The two lowest ³Pᵉ levels of C⁴⁺, with all forces screened at κ = 0.5

Two electrons move in continuous space around a fixed nucleus of charge 6. In atomic units,
H = p₁²/2 + p₂²/2 − 6exp(−0.5r₁)/r₁ − 6exp(−0.5r₂)/r₂ + exp(−0.5r₁₂)/r₁₂.
The ³Pᵉ sector has L = 1, even parity and antisymmetry in the positions of 1 and 2. It has no s orbitals, so its continuum starts at E∞, the screened 2p energy of C⁵⁺. Enclose its lowest levels E₁ ≤ E₂, relative to the binding energies Bₖ = E∞ − Eₖ, taking the bound on E₃ from a homotopy.

Bounds and the final ranges are rounded outwards (lower ends down, upper ends up). Gaps and shortfalls come from the printed numbers, unless stated otherwise.

The start. Dropping exp(−0.5r₁₂)/r₁₂ leaves H(0), two electrons in −6exp(−0.5r)/r. Counting nodes in interval arithmetic gives −2.04901468 ≤ E∞ ≤ −2.04901467. Every other orbital with l ≥ 1 lies above −0.20, and twice that exceeds E∞, so below E∞ one electron stays in 2p. Screening raises a level by between 0 and 3:
orbital | Coulomb | screened ≥ | Coulomb + 3
2p | −4.50000 | −2.04902 | −1.50000
3p | −2.00000 | −0.19287 | 1.00000
There is no 4p level below −0.002.
Adding E∞, the lowest ³Pᵉ levels of H(0) are at least −4.09804 (2p²), −2.24189 (2p3p) and −2.05102 (all the rest).

The homotopy. H(t) = H(0) + t exp(−0.5r₁₂)/r₁₂ increases with t, so E₃ ≥ −2.05102, which is H(0)'s bound, holds at t = 1 too, with no intermediate step.

Temple and Lehmann. Take the bound on E₃ as ρ = −2.05102. No level lies between E₂ and ρ, so (H − E₂)(H + 2.05102) ≥ 0. Any ψ with ⟨H⟩ < −2.05102 and variance σ² then gives E₂ ≥ ⟨H⟩ − σ²/(−2.05102 − ⟨H⟩). Temple's bound uses the second Rayleigh–Ritz function, and Lehmann's the function that maximizes the right-hand side, among
ψ = AP(Ω) exp(−3r₁ − 1.3r₂) + AP(Ω − 2) exp(−4.5r₁ − 4.5r₂) − (1 ↔ 2),
where wⱼ = xⱼ + iyⱼ, A = w₁z₂ − z₁w₂, and each P(n) is any polynomial of degree n in r₁, r₂, r₁₂ (absent for n < 0). The table gives the Ritz upper bound, that function's variance, the two lower bounds, and the gap from Lehmann to Ritz.
Ω | terms | Ritz | σ² | Temple | Lehmann | gap/B₂ | seconds
1 | 4 | −2.088 | 0.0725 | −4.1 | −3.5 | 23 | 0.07
2 | 11 | −2.098 | 0.0486 | −3.2 | −2.60 | 8.1 | 0.2
3 | 23 | −2.109 | 0.00508 | −2.197 | −2.141 | 0.52 | 0.4
4 | 42 | −2.1106 | 0.00199 | −2.145 | −2.1155 | 0.079 | 0.7
5 | 69 | −2.11101 | 5.18e-4 | −2.1197 | −2.11180 | 0.013 | 2
6 | 106 | −2.11108 | 1.42e-4 | −2.1135 | −2.11122 | 0.0023 | 3
7 | 154 | −2.111100 | 3.98e-5 | −2.11177 | −2.111130 | 4.8e-4 | 6
Interval arithmetic certifies −2.111130 ≤ E₂ ≤ −2.111100, and the upper bound gives the scale B₂ ≈ 0.06209.

A certificate of 9 terms:
ψ = (1 − 0.76r₂ − 0.13r₁² + 0.024r₂³ + 0.083r₁²r₂ − 0.0067r₂⁴ − 0.028r₁²r₂²) A exp(−3r₁ − 1.3r₂) + (0.8 + 2.3r₂r₁₂) A exp(−4.5r₁ − 4.5r₂) − (1 ↔ 2)
has ⟨H⟩ ≈ −2.1095 and σ² ≈ 0.003535. Subtracting 0.003535/0.05848 gives E₂ ≥ −2.170, which is 0.95 B₂ short of the upper bound. Refitting without each term in turn, with unrounded coefficients, multiplies the shortfall by 21, 23, 1.7, 1.6, 1.4, 2.3, 2.2, 4.6, 3.6.

Uncertified moments of three trial functions for E₂, where a cusp is the mean logarithmic slope of ψ/A at contact:
function | Ritz, Ω = 2 | Lehmann, Ω = 2 | Ritz, Ω = 7
⟨r₁⟩ = ⟨r₂⟩ | 2.104 | 2.031 | 2.350
⟨r₁₂⟩ | 3.455 | 3.320 | 3.930
⟨1/r₁₂⟩ | 0.3588 | 0.3717 | 0.3306
cusp in r₁ (Kato's value: −3) | −3.037 | −2.980 | −3.008
cusp in r₁₂ (Kato's value: 0.25) | 0.0511 | 0.0812 | 0.244

Level 1. The lower bound on E₂, rounded down, now serves as ρ = −2.12, with
ψ = AP(Ω) exp(−3r₁ − 3r₂) + AP(Ω − 2) exp(−6.6r₁ − 6.6r₂) − (1 ↔ 2).
Ω | terms | Ritz | σ² | Temple | Lehmann | gap/B₁ | seconds
0 | 1 | −3.46 | 0.449 | −3.80 | −3.80 | 0.22 | 0.03
1 | 3 | −3.563 | 0.150 | −3.67 | −3.611 | 0.031 | 0.08
2 | 8 | −3.5810 | 0.01052 | −3.5883 | −3.5829 | 0.0012 | 0.3
3 | 16 | −3.581748 | 0.00140 | −3.58271 | −3.58203 | 1.8e-4 | 0.6
5 | 47 | −3.5818222 | 1.39e-5 | −3.5818318 | −3.5818260 | 2.5e-6 | 2
So −3.5818260 ≤ E₁ ≤ −3.5818222, and the upper bound gives the scale B₁ ≈ 1.533.

A certificate of 8 terms:
ψ = (1 + 0.11r₂ + 0.21r₁₂ + 0.35r₂² − 0.13r₁r₂ − 0.044r₁₂² + 0.069r₂³ + 0.073r₁r₂r₁₂) A exp(−3r₁ − 3r₂) − (1 ↔ 2)
has ⟨H⟩ ≈ −3.581252 and σ² ≈ 0.00147. Subtracting 0.00147/1.461252 gives E₁ ≥ −3.58226, which is 2.9e-4 B₁ short of the upper bound. Refitted without each term in turn, the shortfall grows by factors of 470, 1.8, 43, 7.2, 3.7, 6.0, 1.8, 5.4.

Where the slack in E₁ is. By quadrature, each range of the larger distance holds these shares of the Ritz function's probability and variance:
max(r₁, r₂) | probability at Ω = 3 | σ² at Ω = 2 | σ² at Ω = 3
below 0.3 | 0.1% | 29.9% | 18.3%
0.3 to 0.7 | 9.7% | 27.4% | 19.2%
0.7 to 1 | 25.9% | 14.9% | 24.3%
1 to 4 | 64.3% | 27.6% | 37.5%
above 4 | < 0.1% | 0.2% | 0.7%

What follows. One unit of energy is about 27.211 eV, and the approximate values come from the lower ends. The last 2 columns show how far each lower bound falls short of the best upper one, divided by that level's scale.
k | Bₖ | ≈ Bₖ in eV | H(0) | Lehmann
1 | 1.5328075 to 1.5328114 | 41.7 | 0.34 | 2.5e-6
2 | 0.062085 to 0.062116 | 1.69 | 2.1 | 4.8e-4
Any third ³Pᵉ level is bound by at most 0.0021.